Carrying a lower bound's operators from one molecule to another: 7 electrons in 6 orbitals of the methyleneamidogen radical

The methyleneamidogen radical (CH₂N, SMILES C=[N]). It lies in the yz plane. Bond lengths in Å: C–N 1.21; C–H3 1.10. We keep 7 electrons in 6 localized ROHF/6-31G orbitals of the doublet, and freeze the other 8. Filled in the mean field: 1 = σ(C–H3), 2 = sp(N), 3 = πx(C–N). Half filled: 4 = py(N). Empty: 5 = πx*(C–N), 6 = σ*(C–H3).

Let a_p and b_p remove an up and a down electron from orbital p, and E_pq = a_p†a_q + b_p†b_q. Then H = Σ h_pq E_pq + ½ Σ (pq|rs) (E_pq E_rs − δ_qr E_ps) is defined by these rounded integrals, with h_pq = h_qp and (pq|rs) = (qp|rs) = (rs|pq). Any others are set to zero. That can drop small repulsion integrals. With that and the rounding, this H is only a model of the active space. Energies are in millihartree.
h11 = −2990, h22 = −3409, h33 = −3089, h44 = −3133, h55 = −2849, h66 = −2075, h12 = 32, h14 = 177, h16 = −263, h24 = 18, h26 = −20, h35 = 292, h46 = −144
(11|11) = 669, (11|22) = 266, (11|33) = 384, (11|44) = 322, (11|55) = 417, (11|66) = 626, (22|22) = 768, (22|33) = 472, (22|44) = 608, (22|55) = 497, (22|66) = 272, (33|33) = 500, (33|44) = 473, (33|55) = 512, (33|66) = 380, (44|44) = 626, (44|55) = 486, (44|66) = 324, (55|55) = 547, (55|66) = 414, (66|66) = 632
(12|12) = 2, (13|13) = 19, (14|14) = 28, (15|15) = 27, (16|16) = 150, (23|23) = 45, (24|24) = 89, (25|25) = 59, (26|26) = 7, (34|34) = 18, (35|35) = 160, (36|36) = 12, (45|45) = 17, (46|46) = 29, (56|56) = 19
(11|12) = −5, (11|14) = 62, (11|16) = 21, (11|24) = −9, (11|26) = −10, (11|35) = 99, (11|46) = −42, (22|14) = −65, (22|16) = 30, (22|26) = 17, (22|35) = −180, (22|46) = 79, (33|12) = −4, (33|14) = −31, (33|16) = 75, (33|26) = 5, (33|35) = −36, (33|46) = 34, (44|12) = −2, (44|14) = −62, (44|16) = 30, (44|26) = 10, (44|35) = −131, (44|46) = 68, (55|12) = −5, (55|14) = −27, (55|16) = 89, (55|26) = 5, (55|35) = −27, (55|46) = 37, (66|12) = −4, (66|14) = 57, (66|16) = 2, (66|24) = −5, (66|26) = −8, (66|35) = 93, (66|46) = −46
(12|16) = −4, (12|24) = −12, (12|26) = −2, (12|35) = −2, (13|15) = 21, (13|25) = −4, (13|34) = −4, (13|36) = 12, (13|45) = 4, (13|56) = 16, (14|16) = −25, (14|24) = −4, (14|26) = −4, (14|35) = 36, (14|46) = −25, (15|25) = −8, (15|34) = 3, (15|36) = 16, (15|56) = 19, (16|24) = 2, (16|35) = 40, (16|46) = 33, (23|25) = −49, (23|56) = −2, (24|26) = 21, (24|46) = 2, (25|36) = −4, (25|56) = −3, (26|35) = −7, (26|46) = 4, (34|36) = 2, (34|45) = −16, (34|56) = −4, (35|46) = −36, (36|45) = −2, (36|56) = 14, (45|56) = 4

E₀ is the lowest energy of this finite-basis H for 7 electrons with total spin 1/2. ⟨H⟩ is linear in the moments γ_pq = ⟨E_pq⟩ and Γ(pq|rs) = ⟨E_pq E_rs⟩ − δ_qr γ_ps, the spin-free one- and two-electron reduced density matrices (RDMs). As H is real, we can take the state to be real, with γ_pq = γ_qp and Γ(pq|rs) = Γ(rs|pq) = Γ(qp|sr). Minimizing ⟨H⟩ over all values of the moments that meet a chosen set of necessary conditions is a semidefinite program, and gives a lower bound (the variational 2-RDM method, or bootstrap).

Our operators are the excitations E_pq, the triplet excitations M_pq = √6 b_p†a_q, the singlet pairs S_pq = b_q a_p + b_p a_q, the triplet pairs T_pq = √6 a_q a_p, the hole pairs S† and T†, and c_p = √2 a_p and c†. The square roots only clear fractions. Averaging a state over all directions of its spin leaves γ and Γ unchanged, so we always do so, for trial states too. Then γ and Γ determine the averages of our operators' products. Normal ordering gives
⟨E_pq†E_rs⟩ = δ_pr γ_qs + Γ(qp|rs)
⟨M_pq†M_rs⟩ = 3δ_pr γ_qs − Γ(qp|rs) − 2Γ(qs|rp)
⟨S_pq†S_rs⟩ = Γ(pr|qs) + Γ(ps|qr)
For holes, add 2δ_pq w_rs + 2δ_rs w_pq − δ_ps w_rq − δ_rq w_ps to each Γ(pq|rs), where w = δ − γ.

The N-representability conditions that we impose are:
- Sum rules, two for the number of electrons and one for the total spin: Σ γ_pp = 7, Σ_r Γ(pq|rr) = 6γ_pq and Σ Γ(pq|qp) = −12.
- Box bounds: 0 ≤ γ_pp ≤ 2, 0 ≤ Γ(pp|qq) ≤ 4, and any other γ is within ±1 and Γ within ±2.
- ⟨A†A⟩ ≥ 0 for each single operator A above.
- The square O†O has ⟨O†O⟩ ≥ 0 for every real combination O of the operators in a chosen basis, so that their moment matrix ⟨A†B⟩ is positive semidefinite. It has a block for each type of operator, and the constant 1 counts as type E. Complete blocks give the P (S, T), Q (S†, T†) and G (E, M) conditions.

This H is small enough to diagonalize, so we do that first. To make a trial state, we take the main kets of the exact lowest state, and optimize and round their amplitudes. This trial state, which we don't normalize, gives an upper bound. In its kets, pq creates the singlet pair a_p†b_q† + a_q†b_p†, pp creates a_p†b_p†, and a lone p creates a_p†.
ψ = 50|11 22 33 4⟩ − 10|11 22 55 4⟩ − 4|22 33 66 4⟩ − 3|11 22 45 3⟩ − 2|11 33 55 4⟩ + 2|14 22 33 6⟩ − |11 22 35 4⟩ + |11 22 35 6⟩ + |11 33 44 6⟩ + |13 22 56 4⟩ + |16 22 33 4⟩ + |22 33 44 1⟩ − |22 33 44 6⟩ + |22 33 66 1⟩ + |22 35 44 1⟩ + |22 55 66 4⟩
Its energy is U ≈ −13201.666, and its correlation energy, counted from its first ket, is 57. The orbitals hold 1.98, 2.00, 1.92, 1.00, 0.09 and 0.02 electrons, each rounded separately. By the gap we mean U minus the lower bound, and by a gain or loss a rise or fall of the lower bound. We also solve with complete blocks beforehand, and use that bound and E₀ to judge our progress and decide when to stop.

We start from the 80 operators that come nearest to annihilating ψ, and add 13 by a quick search that, after each solve, takes the candidate with the highest estimated gain per operator. That gives this basis:
Block E: all but the constant, E22, E32, E33, E42, E43, E51, E52, E54, E61, E62, E63, E64 and E65
Block M: all but M31, M32, M35, M41, M43, M44, M51, M52, M54, M62, M63, M64 and M65
Block S: S16, S26, S34, S35, S36, S44, S45, S46, S56, S66
Block S†: all but S34†, S36†, S45†, S46† and S56†
Block T: T16, T26, T35, T36, T45, T46, T56
Block T†: all but T34†, T36†, T45†, T46† and T56†
Block c: c5, c6
Block c†: c1†, c2†
The bound is then −13318.1.

At each step we look for single operators or small groups that would rule out the current minimizer, and shortlist them, mainly by cheap estimates that use ψ. We try each candidate by solving again, and keep the one that raises the bound most per operator. Those that we show or work through are picked afterwards: the winner, and a sample that favours large gains and violations. Choices are made before rounding, and ties or very near ties are broken arbitrarily. Gains, losses and computed bounds follow from the rounded gaps, so a very small gain or loss shows as zero. Moments, matrix entries, weights and other diagnostics are each rounded from unrounded values, so they can disagree in the last digits, or show as zero when small. Numbers are computed in floating point unless they are called proved. Proved bounds are rounded outwards, and the windows between them come from the printed numbers, as do percentages. By the minimizer we mean the optimal moments, taken near their analytic centre if they aren't unique.

In tables, O combines the new operators, and perhaps some already in the basis, so that its square has a negative average at the minimizer.

Steps 1 and 2, showing only what we keep:
step | gap | add | O | ⟨O†O⟩ | in ψ | gain
1 | 116.4 | E65 | E23 − E65 | −3.9 | 0.09 | 24.1
2 | 92.3 | 1 | E66 + 0.5 E11 − 0.5 E55 − 1 | −0.083 | 0.049 | 26.1

Step 3. The gap is 66.2. We try 27 candidates, and show 8.
(a) The minimizer has Γ(34|36) = −2 (0.00 in ψ; coefficient 4 in ⟨H⟩, counting every term with this moment), γ33 = 1.92, γ66 = 0.07, Γ(33|44) = 1.94, Γ(33|66) = 0.13, Γ(34|43) = −1.00 and Γ(36|63) = −0.07. For O = M36 − 0.8 M43,
⟨O†O⟩ = [3γ66 − 2Γ(33|66) − Γ(36|63)] + 0.64[3γ33 − 2Γ(33|44) − Γ(34|43)] + 4.8Γ(34|36) = 0.02 + 1.84 − 9.60 = −7.74, against 1.8 in ψ.
Adding M43 gains 8.2.
(b) The minimizer has γ44 = 1.03, Γ(33|33) = 1.91, Γ(44|66) = 0.07 and Γ(46|64) = 0.04. For O = S33† + 0.9 S46†,
⟨O†O⟩ = [4 − 4γ33 + 2Γ(33|33)] + 0.81[2 − γ44 − γ66 + Γ(44|66) + Γ(46|64)] + 3.6Γ(34|36) = 0.14 + 0.82 − 7.20 = −6.24, against 1.0 in ψ.
Adding S46† gains 20.2.
(c) For O = E36 + 0.8 E43,
⟨O†O⟩ = [γ66 + Γ(36|63)] + 0.64[γ33 + Γ(34|43)] + 1.6Γ(34|36) = 0.00 + 0.59 − 3.20 = −2.61, against 0.62 in ψ.
Adding E43 gains 10.4.
Gains from other candidates: E61 → 11.0; E63 → 8.3; M35 → 4.1; M63 → 8.0; S33 → 7.6.
We keep S46†, which puts a singlet pair into py(N) and σ*(C–H3).

The dual solution is a certificate: it writes ⟨H⟩ as the bound plus nonnegative terms, such as weighted squares. A term's slack is its value in ψ, so the slacks add up to the gap and show where the bound, or ψ, falls short. In a tight certificate, an operator's square can therefore have a large weight only if the operator nearly annihilates ψ. A certificate's split into squares isn't unique, so squares that we quote in different places can come from different splits.

Step 4. The gap is 46.0. We try 29 candidates, and show 12.
Terms with most slack, taking at most one from each block: the square of E16 + 0.88 E35 − 0.84 E46 + 0.47 E14 + … with weight 78 has 13; the square of S11† + 0.65 S14† + 0.3 S22† + 0.21 S16† + … with weight 98 has 6; the square of M16 + 0.42 M11 + 0.28 M46 − 0.2 M26 + … with weight 78 has 5.
(a) The minimizer has Γ(46|46) = −0.038 (0.00 in ψ; coefficient 29 in ⟨H⟩), Γ(16|16) = −0.25 (−0.16 in ψ; coefficient 150 in ⟨H⟩), Γ(11|11) = 1.94, Γ(14|14) = 0.01, Γ(44|44) = 0.06 and Γ(66|66) = 0.027. For O = S66 + 0.4 S44 + 0.1 S11,
⟨O†O⟩ = 2Γ(66|66) + 0.32Γ(44|44) + 0.02Γ(11|11) + 1.6Γ(46|46) + 0.4Γ(16|16) + 0.16Γ(14|14) = 0.054 + 0.019 + 0.039 − 0.061 − 0.100 + 0.002 = −0.047, against 0.0057 in ψ.
Adding S11 gains 1.8.
(b) The minimizer has Γ(16|35) = −0.29 (−0.04 in ψ; coefficient 80 in ⟨H⟩). For A = E16, B = E35, C = E53 and D = E61,
⟨A†A⟩ = γ66 + Γ(16|61) = 0.049
⟨A†B⟩ = Γ(16|53) = 0.052, ⟨B†B⟩ = γ55 + Γ(35|53) = 0.09
⟨A†C⟩ = Γ(16|35) = −0.29, ⟨B†C⟩ = Γ(35|35) = −0.37, ⟨C†C⟩ = γ33 + Γ(35|53) = 1.92
⟨A†D⟩ = Γ(16|16) = −0.25, ⟨B†D⟩ = Γ(16|35) = −0.29, ⟨C†D⟩ = Γ(16|53) = 0.05, ⟨D†D⟩ = γ11 + Γ(16|61) = 1.93
So O = A + 0.9B + 0.3C + 0.3D has ⟨O†O⟩ = −0.11, against 0.10 in ψ.
Adding E61 gains 5.8.
Gains from other candidates: E42 → 0.6; E54 → 3.0; E63 → 0.9; M35 → 3.1; M64 → 1.0; S11, S33 and S55 → 5.7; S13 → 1.1; S14 → 0.8; S56† → 4.7; T34†, T36† and T45† → 0.8.
We keep E61, which moves an electron from σ(C–H3) to σ*(C–H3).

Steps 5 to 8, showing only what we keep:
step | gap | add | O | ⟨O†O⟩ | in ψ | gain
5 | 40.2 | E64 | E16 − E35 + 0.4 E64 | −0.091 | 0.19 | 7.7
6 | 32.5 | E22 | E16 + 0.9 E35 + 0.7 E11 − 0.7 E22 + 0.3 E53 + 0.2 E61 | −0.045 | 0.061 | 3.4
7 | 29.06 | M35 | M35 − 0.6 M26 − 0.2 M53 | −0.13 | 0.014 | 2.65
8 | 26.41 | M44 | M35 + 0.2 M44 − 0.2 M53 | −0.053 | 0.068 | 3.50

With 8 operators added, the gap is 22.91. We stop here, and accept this gap against the 14.24 that complete blocks would leave. We try removing each operator in turn, and drop 40 that add little. We keep these, with a gap of 24.74:
Block E: all but E32, E33, E42, E43, E51, E52, E54, E62 and E63
Block M: M11, M12, M14, M16, M21, M22, M26, M33, M35, M44, M46, M53, M55, M61, M66
Block S: S34, S36, S45
Block S†: all but S13†, S15†, S24†, S26†, S34†, S36†, S45† and S56†
Block T: T16, T46

The sum-of-squares certificate for the conditions that we chose, rounded to rational numbers and verified in exact arithmetic, proves E₀ ≥ −13226.41. These are some of its main squares:
weight | operator | slack
367 | E16 + 0.15 E46 + 0.14 E35 + 0.13 E11 + … | 1.8
301 | E66 + 0.92 E11 + 0.34 E35 − 2.06 + … | 1.3
167 | E35 − 0.36 E22 − 0.34 E44 + 0.89 + … | 2.5
26 | M35 − 0.64 M33 − 0.47 M66 − 0.46 M11 + … | 1.3
Since E16 takes an electron from the nearly empty σ*(C–H3), it nearly annihilates ψ, and its square averages to only 0.014 there.
The sum E11 + E66 counts the electrons in σ(C–H3) and σ*(C–H3) together, and that number fluctuates much less than its parts: its variance is 0.0030 in ψ, against 0.032 for E66 alone.

With the trial state, we have proved −13226.41 ≤ E₀ ≤ −13201.66, a window of 24.75, or 43% of ψ's correlation energy. Our earlier diagonalization gave E₀ ≈ −13203.71, so the lower bound is off by 22.70 and the upper by 2.05.

The next molecule: The radical C₂H₄N (SMILES [CH2]C=N, with its heavy atoms numbered from the left). Bond lengths in Å: C1–C2 1.39; C2–N 1.30; C1–H4 1.08. We keep 7 electrons in 6 localized ROHF/6-31G* orbitals of the doublet, and freeze the other 16. Filled in the mean field: 1 = σ(C1–H4), 2 = sp(N), 3 = π(C2–N). Half filled: 4 = p(C1) − p(N). Empty: 5 = π*(C1–C2–N), 6 = σ*(C1–H4). We choose molecules whose active orbitals, when localized, have the same pattern of σ and π bonds, if any. We number each one's orbitals to match the last as well as we can, by their integrals and mean-field density, and carry each operator over by those numbers. H now has these integrals:
h11 = −2678, h22 = −2756, h33 = −2552, h44 = −2280, h55 = −2176, h66 = −1747, h16 = −162, h26 = −2, h34 = 88, h35 = −166, h45 = 122
(11|11) = 702, (11|22) = 182, (11|33) = 249, (11|44) = 421, (11|55) = 284, (11|66) = 647, (22|22) = 748, (22|33) = 440, (22|44) = 271, (22|55) = 418, (22|66) = 180, (33|33) = 462, (33|44) = 323, (33|55) = 459, (33|66) = 247, (44|44) = 452, (44|55) = 353, (44|66) = 416, (55|55) = 494, (55|66) = 283, (66|66) = 649
(13|13) = 3, (14|14) = 31, (15|15) = 8, (16|16) = 156, (23|23) = 30, (24|24) = 14, (25|25) = 31, (34|34) = 71, (35|35) = 117, (36|36) = 2, (45|45) = 75, (46|46) = 20, (56|56) = 6
(11|12) = 3, (11|16) = 6, (11|34) = 73, (11|45) = 93, (22|12) = 4, (22|16) = 11, (22|34) = −122, (22|35) = 113, (22|45) = −116, (33|16) = 30, (33|34) = −56, (33|45) = −65, (44|16) = 87, (44|34) = 54, (44|35) = 9, (44|45) = 63, (55|16) = 46, (55|34) = −28, (55|35) = −35, (55|45) = −45, (66|12) = 2, (66|16) = −10, (66|34) = 73, (66|35) = −4, (66|45) = 91
(13|14) = 9, (13|15) = 4, (13|36) = 2, (13|46) = 6, (13|56) = 3, (14|15) = 15, (14|25) = 2, (14|36) = 6, (14|46) = 22, (14|56) = 11, (15|36) = 3, (15|46) = 11, (15|56) = 6, (16|34) = 26, (16|35) = −3, (16|45) = 32, (23|24) = −20, (23|25) = 29, (24|25) = −20, (34|35) = −49, (34|45) = 64, (35|45) = −25, (36|46) = 6, (36|56) = 3, (46|56) = 11

As before, we first diagonalize H, solve with complete blocks, and make a trial state:
ψ = 100|11 22 33 4⟩ + 18|11 22 45 3⟩ − 15|11 22 55 4⟩ − 12|11 22 44 3⟩ − 9|22 33 66 4⟩ + 7|11 22 35 4⟩ − 7|11 22 44 5⟩ − 4|11 22 33 5⟩ + 3|22 33 46 1⟩ − 2|11 22 55 3⟩ − 2|11 33 44 5⟩ − 2|11 33 55 4⟩ − 2|22 45 66 3⟩ + |16 22 33 4⟩ − |16 22 33 5⟩ + |16 22 44 3⟩ + |22 33 56 1⟩ − |22 35 66 4⟩ + |22 44 66 3⟩ + |22 55 66 4⟩
Its energy is U ≈ −11062.879, and its correlation energy, counted from its first ket, is 55. The orbitals hold 1.98, 2.00, 1.89, 1.02, 0.09 and 0.02 electrons.

With the same 61 operators, the bound is −11332.6 and the gap is 269.7. This is what removing some of them would lose, for the last H and for this one:
operator | loss before | loss now
E16 | 33.2 | 242
E23 | 8.7 | 83
E45 | 3.80 | 2309
E46 | 31.4 | 85
E56 | 45.0 | 15.5
M55 | 0.56 | 2.0
S33† | 159.3 | 210
T46 | 0.19 | 0.0

Step 1. The gap is 269.7. We try 31 candidates, and show 9.
Terms with most slack: 40(2 − Γ(23|24)) has 80; 40(2 − Γ(24|25)) has 79; the square of E34 + 0.83 E66 + 0.83 E11 − 1.35 + … with weight 133 has 42.
(a) The minimizer has Γ(23|24) = 2 (0.00 in ψ; coefficient −40 in ⟨H⟩), γ22 = 1.94, γ33 = 1.71, Γ(22|33) = 3.37, Γ(22|44) = 2.00, Γ(23|32) = −1.71 and Γ(24|42) = −1.00. For O = M23 + 0.8 M42,
⟨O†O⟩ = [3γ33 − 2Γ(22|33) − Γ(23|32)] + 0.64[3γ22 − 2Γ(22|44) − Γ(24|42)] − 4.8Γ(23|24) = 0.10 + 1.80 − 9.60 = −7.70, against 1.9 in ψ.
Adding M23 and M42 would constrain Γ(23|24), whose box-bound term has slack 80. They gain 71.5, though neither helps alone.
(b) For O = E23 − 0.8 E42,
⟨O†O⟩ = [γ33 + Γ(23|32)] + 0.64[γ22 + Γ(24|42)] − 1.6Γ(23|24) = 0.00 + 0.60 − 3.20 = −2.60, against 0.64 in ψ.
Adding E42 would constrain Γ(23|24) and Γ(24|25), whose box-bound terms have slack 80 + 79 = 159. It gains 152.3.
Gains from other candidates: E32 → 76.0; E43 → 35.3; M23, M25 and M42 → 146.7; M24 and M32 → 74.5; S22 → 141.6; S44 → 7.1; S34† → 86.3.
We keep E42, which moves an electron from sp(N) to p(C1) − p(N). The new certificate has E42 in the square of E23 + E25 − 0.33 E42 − 0.33 E24 + …, with weight 60, and its cross terms with E42 supply all of the coefficient −40 of Γ(23|24) in ⟨H⟩.

Step 2. The gap is 117.4. We try 29 candidates, and show 6.
Slack in each block or other part of the certificate, leaving out any that rounds to zero: single operators 2, E 67, M 22, S 4, S† 22.
Terms with most slack: the square of E34 + 0.82 E11 + 0.82 E66 − 1.28 + … with weight 133 has 42; the square of M35 − 0.54 M44 + 0.24 M66 + 0.14 M22 + … with weight 49 has 22; the square of S44† + 0.39 S55† + 0.37 S33† + 0.32 S22† + … with weight 49 has 21.
The off-diagonal moments that lower the minimizer's energy most, relative to ψ, are Γ(11|34) = −0.12 (0.27 in ψ; coefficient 146 in ⟨H⟩), Γ(34|35) = 0.59 (0.06 in ψ; coefficient −98 in ⟨H⟩), Γ(34|45) = −0.62 (−0.28 in ψ; coefficient 128 in ⟨H⟩) and γ34 = −0.06 (0.14 in ψ; coefficient 176 in ⟨H⟩).
add | O | ⟨O†O⟩ | in ψ | gain
E43 | E35 − 0.7 E43 − 0.7 E45 | −0.79 | 0.23 | 36.7
E54 | E16 + 0.7 E34 + 0.7 E54 | −0.53 | 0.27 | 48.7
M43 | M35 + 0.5 M43 − 0.4 M44 | −1.2 | 0.75 | 20.3
S44, S55 | S55 + 0.7 S44 | −0.83 | 0.13 | 20.6
S66 | S66 + 0.8 S45 + 0.7 S34 | −0.26 | 0.25 | 0.3
S34†, S45† | S33† − S34† − 0.9 S45† | −2.4 | 0.37 | 51.4
We keep E54, which moves an electron from p(C1) − p(N) to π*(C1–C2–N).

Step 3. The gap is 68.7. We try 29 candidates, and show 9.
Slack by part: single operators 2, E 56, M 5, S 1, S† 5.
Terms with most slack: the square of E34 + 0.78 E11 + 0.77 E66 − 1.25 + … with weight 142 has 31.
(a) The minimizer has Γ(34|35) = 0.62 (0.06 in ψ; coefficient −98 in ⟨H⟩), γ33 = 1.59, γ35 = −0.12, γ55 = 0.18, Γ(34|43) = −0.78, Γ(34|45) = −0.33, Γ(35|53) = −0.09, Γ(35|54) = 0.09 and Γ(45|54) = −0.02. For O = E35 − 0.8 E43 − 0.7 E45,
⟨O†O⟩ = [γ55 + Γ(35|53)] + 0.64[γ33 + Γ(34|43)] + 0.49[γ55 + Γ(45|54)] − 1.6Γ(34|35) − 1.4Γ(35|54) + 1.12[γ35 + Γ(34|45)] = 0.09 + 0.52 + 0.08 − 0.99 − 0.13 − 0.50 = −0.93, against 0.32 in ψ.
Adding E43 gains 44.1.
(b) The minimizer has Γ(33|33) = 1.26 (1.83 in ψ), γ44 = 1.28 and Γ(44|55) = 0.28. For O = S33† − 0.8 S45†,
⟨O†O⟩ = [4 − 4γ33 + 2Γ(33|33)] + 0.64[2 − γ44 − γ55 + Γ(44|55) + Γ(45|54)] − 3.2Γ(34|35) = 0.16 + 0.51 − 1.98 = −1.31, against 0.55 in ψ.
Adding S45† gains 18.3.
(c) The minimizer has Γ(33|44) = 1.81 and Γ(33|55) = 0.13. For O = M35 + 0.7 M43,
⟨O†O⟩ = [3γ55 − 2Γ(33|55) − Γ(35|53)] + 0.49[3γ33 − 2Γ(33|44) − Γ(34|43)] − 4.2Γ(34|35) = 0.37 + 0.95 − 2.60 = −1.28, against 1.3 in ψ.
Adding M43 gains 23.6.
Gains from other candidates: E52 → 2.4; M34 → 5.9; M45 → 2.0; S33 → 11.8; S55 → 1.2; S24† → 1.9.
We keep E43, which moves an electron from π(C2–N) to p(C1) − p(N). To see why E45 and E43 go together, note that E45|11 22 45 3⟩ = −2 E43|11 22 33 4⟩ and E45|11 22 35 4⟩ = E43|11 22 33 4⟩. In ψ, |11 22 45 3⟩, |11 22 35 4⟩ and |11 22 33 4⟩ have amplitudes 18, 7 and 100, so they cancel in E45 + 0.29 E43. Its square averages to 0.0086 in ψ, against 0.10 for E45 alone. The new certificate has E43 in the square of E35 + 0.73 E22 − 0.67 E45 − 0.29 E43 + …, with weight 115, and its cross terms with E43 supply −66 of the coefficient −98 of Γ(34|35) in ⟨H⟩.

Steps 4 to 8, showing only what we keep:
step | gap | add | O | ⟨O†O⟩ | in ψ | gain
4 | 24.64 | S45† | S44† − 0.9 S11† − 0.5 S45† | −0.23 | 0.20 | 6.42
5 | 18.22 | S34† | S22† − S34† | −0.56 | 0.10 | 5.54
6 | 12.68 | M54 | M16 − 0.1 M54 − 0.1 M61 | −0.029 | 0.027 | 1.21
7 | 11.47 | M43 | M16 − 0.5 M35 − 0.1 M43 + 0.1 M53 − 0.1 M61 | −0.027 | 0.028 | 1.08
8 | 10.39 | S24† | S23† − S24† | −0.036 | 0.0004 | 0.59

With 8 operators added, the gap is 9.80. We stop here, and accept this gap against the 6.13 that complete blocks would leave. We try removing each operator in turn, and drop 16 that add little. We keep these, with a gap of 10.26:
Block E: all but E12, E21, E32, E33, E42, E51, E52, E62 and E63
Block M: M11, M16, M21, M22, M33, M35, M43, M44, M53, M54, M55, M61, M66
Block S†: all but S12†, S13†, S14†, S15†, S16†, S26†, S36†, S46† and S56†

The sum-of-squares certificate for the conditions that we chose, rounded to rational numbers and verified in exact arithmetic, proves E₀ ≥ −11073.14. These are some of its main squares:
weight | operator | slack
424 | E66 + 0.98 E11 + 0.42 E44 − 2.5 + … | 0.4
175 | E35 + 0.44 E22 − 0.2 E34 − 0.97 + … | 0.4
71 | E45 + 0.93 E34 + 0.73 E44 − 0.34 E22 + … | 1.0
46 | M35 + 0.25 M22 − 0.15 M53 − 0.14 M44 + … | 0.7
The sum E11 + E66 counts the electrons in σ(C1–H4) and σ*(C1–H4) together, and that number fluctuates much less than its parts: its variance is 0 in ψ, against 0.034 for E66 alone.

With the trial state, we have proved −11073.14 ≤ E₀ ≤ −11062.87, a window of 10.27, or 19% of ψ's correlation energy. Our earlier diagonalization gave E₀ ≈ −11063.77, so the lower bound is off by 9.37 and the upper by 0.90.

Here is a summary, with the gap that each H has if we give it the final basis, or complete blocks:
molecule | gap at first | added | dropped | kept | gap then | with the final basis | with complete blocks
1 | 116.4 | 8 | 40 | 61 | 24.74 | 270.8 | 14.24
2 | 269.7 | 8 | 16 | 53 | 10.26 | 10.26 | 6.13